Ground-state phase diagram of the hard-core lattice gas on the compressed body-centred tetragonal lattice

The infinite compressed body-centred tetragonal lattice consists of the integer points (x, y, z) with all three coordinates even or all odd, with metric R² = 2x² + 2y² + z². Each site has an occupation n = 0 or 1, and H = Σ V nᵢnⱼ − Σ μ nᵢ, counting each pair once, with couplings labelled by symmetry class. No two particles may form a pair of class 1, 2, 3 or 4.

class | R² | example | pairs per site
1 | 4 | (0,0,0) to (0,0,2) | 1
2 | 5 | (0,0,0) to (1,1,1) | 4
3 | 8 | (0,0,0) to (2,0,0) | 2
4 | 12 | (0,0,0) to (2,0,2) | 4
5 | 13 | (0,0,0) to (1,1,3) | 4
6 | 16 | (0,0,0) to (2,2,0), Δz = 0 | 2

Bound the ground-state energy per site, E₀, for all real V₅, V₆ and μ.

With spatial averages θ = ⟨n⟩ and P = ⟨nᵢnⱼ⟩, the energy per site is E = −μθ + 4V₅P₅ + 2V₆P₆. An inequality that holds in every state of a small cluster can be averaged over all the cluster's symmetry images. That makes it a linear constraint on these moments in any configuration, periodic or not. Below, a, b, c, … are the values on a cluster's sites, in order, and brackets give the classes of their pairs.

On the pair a (0,0,0), b (2,2,0) [in class 6], L₁ = ⟨a(1−b)⟩ = θ − P₆ ≥ 0.
On the triangle a (0,0,0), b (2,0,0), c (1,1,3) [ab excluded; ac, bc in class 5], the integer N = a+b−c has ⟨N⟩ = θ and ⟨N²⟩ = 3θ − 4P₅, so N(N−1) ≥ 0 gives L₂ = θ − 2P₅ ≥ 0.
On a (0,0,0), b (2,0,0), c (0,2,0), d (2,2,0), e (1,1,3) [ab, ac, bd, cd excluded; ae, be, ce, de in 5; ad, bc in 6], N = a+b+c+d−e has ⟨N⟩ = 3θ and ⟨N²⟩ = 5θ − 8P₅ + 4P₆, so N(N−1) ≥ 0 gives L₃ = θ − 4P₅ + 2P₆ ≥ 0.
On a (1,−1,−1), b (1,1,−1), c (0,0,0), d (2,0,0), e (1,−1,1), f (1,1,1), g (0,0,2), k (2,0,2) [ab, ac, ad, ae, af, bc, bd, be, bf, cd, ce, cf, cg, ck, de, df, dg, dk, ef, eg, ek, fg, fk, gk excluded; ag, ak, bg, bk in 5], N = a+b+c+d+e+f+g+k has ⟨N⟩ = 8θ and ⟨N²⟩ = 8θ + 8P₅, so (N−1)(N−2) ≥ 0 gives L₄ = 1 − 8θ + 4P₅ ≥ 0.
On a (1,1,−1), b (0,0,0), c (2,0,0), d (0,2,0), e (2,2,0), f (1,−1,1), g (−1,1,1), k (1,1,1), l (3,1,1), m (0,0,2), o (2,0,2), p (0,2,2), r (2,2,2), s (1,1,3), add these lines, whose means follow the arrows:
  −(a + g + l + s) − 2(b + c + f + k + m + o) → −16θ
  am + ao + bs + cs − (ap + ar + ds + es) → 0, in class 5
  2(fg + fl) + be + cd + mr + op → 8P₆
  bl + cg + go + lm − (dl + eg + gr + lp) → 0, in a further class 8, with R² = 21
Over 56 allowed states the least sum is −2, so L₅ = 1 − 8θ + 4P₆ ≥ 0.

These, with the obvious P₅ ≥ 0 and P₆ ≥ 0, enclose a polytope with 6 vertices. As E is linear, its least value at a vertex bounds E₀ from below.

vertex | k with Lₖ = 0 | θ | P₅ | P₆ | E
I | 1, 2, 3 | 0 | 0 | 0 | 0
II | 1, 2, 4 | 1/6 | 1/12 | 1/6 | (2V₅ + 2V₆ − μ)/6
III | 2, 3, 4, 5 | 1/6 | 1/12 | 1/12 | (2V₅ + V₆ − μ)/6
IV | 3, 5 | 1/8 | 1/32 | 0 | (V₅ − μ)/8
V | 1, 4 | 1/8 | 0 | 1/8 | (2V₆ − μ)/8
VI | 4, 5 | 1/8 | 0 | 0 | −μ/8

Periodic structures realize these:
I: the empty lattice.
II: particles only where 3x + 3y + 2z ≡ 0 mod 12 (6-site cell, space group Cmmm).
III: particles only where x − y − 4z ≡ 0 mod 12 (6-site cell, space group C2/m).
IV: particles only where 5x + y − 2z ≡ 0 mod 16 (8-site cell, space group C2/m).
V: particles only where 2x + 2y + z ≡ 0 mod 8 (8-site cell, space group I4/mmm).
VI: particles only at (0,0,0), with periods (0,0,4), (2,2,2), (2,−2,2) (8-site cell, space group I4/mmm).

As all 6 are realized, the bound is always exact. A realized vertex is a ground state wherever no adjacent vertex (in brackets) is lower:
I: 2V₅ + 2V₆ ≥ μ (II), 2V₅ + V₆ ≥ μ (III), V₅ ≥ μ (IV), 2V₆ ≥ μ (V), μ ≤ 0 (VI).
II: μ ≥ 2V₅ + 2V₆ (I), V₆ ≤ 0 (III), μ ≥ 8V₅ + 2V₆ (V).
III: μ ≥ 2V₅ + V₆ (I), V₆ ≥ 0 (II), μ ≥ 5V₅ + 4V₆ (IV), μ ≥ 8V₅ + 4V₆ (VI).
IV: μ ≥ V₅ (I), 5V₅ + 4V₆ ≥ μ (III), V₅ ≤ 0 (VI).
V: μ ≥ 2V₆ (I), 8V₅ + 2V₆ ≥ μ (II), V₆ ≤ 0 (VI).
VI: μ ≥ 0 (I), 8V₅ + 4V₆ ≥ μ (III), V₅ ≥ 0 (IV), V₆ ≥ 0 (V).

The last table starts from the box in which each moment has its own range, and admits the Lₖ by cluster size. It counts the region's vertices and those that a structure realizes. The searches whose results were kept took 0.1 s, with candidate clusters and inequalities already listed.

inequalities | vertices | realized | relative volume
none | 8 | 1 | 2400
up to 2 sites | 6 | 1 | 1200
up to 3 sites | 5 | 1 | 401
up to 5 sites | 6 | 1 | 351
up to 8 sites | 6 | 5 | 1.02
up to 14 sites | 6 | 6 | 1.00